The one-dimensional soft-Coulomb model of H₄

Four electrons on a continuous line repel by w(r) = 1/√(r² + 1), in atomic units. Fixed nuclei of charges 1, 1, 1 and 1 at x = −3, 0, 1.5 and 3 attract each with v(x) = −1/√((x + 3)² + 1) − 1/√(x² + 1) − 1/√((x − 1.5)² + 1) − 1/√((x − 3)² + 1). E is the lowest triplet. Nuclear repulsion is not included.

Bounds, including those on v, orbital energies and Onsager's cost, are rounded outwards (lower ones down, upper ones up). Gaps and the percentage recovered come from the printed numbers.

Cutting the line at ±15 with Neumann conditions can only lower E, and v ≥ −0.279 outside. With one, two, three or four electrons out there, their repulsion dropped and the rest bounded as below, the energy is at least −4.465 − 0.279 = −4.744, −3.556 − 2 × 0.279 = −4.114, −2.091 − 3 × 0.279 = −2.928 or −4 × 0.279 = −1.116. So a lower bound for |x| < 15 holds on the whole line, up to −4.744.

At the nuclei, v(−3) = −1 − 1/√10 − 1/√21.25 − 1/√37 = −1.698, v(0) = −1/√10 − 1 − 1/√3.25 − 1/√10 = −2.187, v(1.5) = −1/√21.25 − 1/√3.25 − 1 − 1/√3.25 = −2.326 and v(3) = −1/√37 − 1/√10 − 1/√3.25 − 1 = −2.035. Inside the cuts, orbitals 1 to 5 have energies of at least −2.091, −1.669, −1.389, −1.089, −0.791. Dropping w gives E ≥ −2 × 2.091 − 1.669 − 1.389 = −7.240.

Onsager: w is positive definite, so the four electrons with countercharges 0.8, 0.9, 0.8 and 0.8 at −3, 0, 1.5 and 3 have energy ≥ 0, self-terms included. In place of their repulsion, v becomes −0.2/√((x + 3)² + 1) − 0.1/√(x² + 1) − 0.2/√((x − 1.5)² + 1) − 0.2/√((x − 3)² + 1), at a cost of ½(4 + 0.8² + 0.9² + 0.8² + 0.8²)w(0) + 1.36w(1.5) + 1.44w(3) + 0.64w(4.5) + 0.64w(6) ≤ 4.819. The new levels inside the cuts give E ≥ −2 × 0.313 − 0.191 − 0.096 − 4.819 = −5.732, recovering 63% of w's effect (about 2.39).

A preliminary trial state gives E ≤ −4.84. Bazley's inequality w ≥ P[P(w + c)⁻¹P]⁻¹P − c holds for any projection P and shift c > 0. If P keeps the orbital products with energy under the cutoff −4.84 + 6c, all others stay at or above −4.84, and a finite matrix gives the bound. Projected singly, the pairs in the orbitals (1,1,2,3), even or odd under exchange, would trade means for harmonic means:
pair | number | ⟨w⟩ | 1/⟨1/(w + 0.05)⟩ − 0.05
(1,1) even | 1 | 0.687 | 0.605
(1,2) odd | 1.5 | 0.526 − 0.118 ≈ 0.408 | 0.360
(1,2) even | 0.5 | 0.526 + 0.118 ≈ 0.644 | 0.541
(1,3) odd | 1.5 | 0.380 − 0.040 ≈ 0.340 | 0.293
(1,3) even | 0.5 | 0.380 + 0.040 ≈ 0.420 | 0.311
(2,3) odd | 1 | 0.420 − 0.116 ≈ 0.304 | 0.246
First order is about −7.240 + 0.687 + 1.5 × 0.408 + 0.5 × 0.644 + 1.5 × 0.340 + 0.5 × 0.420 + 0.304 ≈ −4.595. The cutoff −4.54 keeps 328 triplets and gives −4.864. The best trial state's main configurations in the first eight orbitals have these uncertified weights.
orbitals | energy | in that matrix's lowest state | in the best trial state
(1,1,2,3) | −2 × 2.091 − 1.669 − 1.389 = −7.240 | 0.6574 | 0.6501
(1,1,2,5) | −2 × 2.091 − 1.669 − 0.791 = −6.642 | 0.1000 | 0.1011
(1,1,3,4) | −2 × 2.091 − 1.389 − 1.089 = −6.660 | 0.0819 | 0.0828
(1,1,2,4) | −2 × 2.091 − 1.669 − 1.089 = −6.940 | 0.0633 | 0.0624
(1,2,3,4) | −2.091 − 1.669 − 1.389 − 1.089 = −6.238 | 0.0316 | 0.0331
(1,1,3,5) | −2 × 2.091 − 1.389 − 0.791 = −6.362 | 0.0184 | 0.0193
(1,1,4,5) | −2 × 2.091 − 1.089 − 0.791 = −6.062 | 0.0128 | 0.0134
all others | – | 0.0346 | 0.0378

Rayleigh–Ritz with walls at ±15 gives upper bounds, and gaps are relative to w's effect, 2.39.
c | cutoff | Neumann states | lower | upper | gap | time
0.05 | −4.54 | 328 | −4.864 | −4.850 | 0.59% | 0.13 s
0.2 | −3.64 | 1090 | −4.8569 | −4.8523 | 0.19% | 0.64 s
At the fixed cutoff −4.54, c = 0.0025 gives −4.865, c = 0.025 gives −4.864, c = 0.05 gives −4.864 and c = 0.055 gives only the omitted states' −4.54 − 6 × 0.055 = −4.87. Altogether −4.8569 ≤ E ≤ −4.8523.

Moving the four nuclei gives:
spacings | nuclear repulsion | that plus E
2, 0.5, 0.5 | 3.6308 | [−2.177, −2.133]
2.5, 1, 1 | 2.7245 | [−2.5619, −2.5538]
3, 1.5, 1.5 | 2w(1.5) + 2w(3) + w(4.5) + w(6) = 2.12319 | [−2.7338, −2.7291]
3.5, 2, 2 | 1.7227 | [−2.7780, −2.7714]
4.5, 3, 3 | 1.2408 | [−2.7343, −2.7297]
So along this path the total has a local minimum between (3, 1.5, 1.5) and (4.5, 3, 3).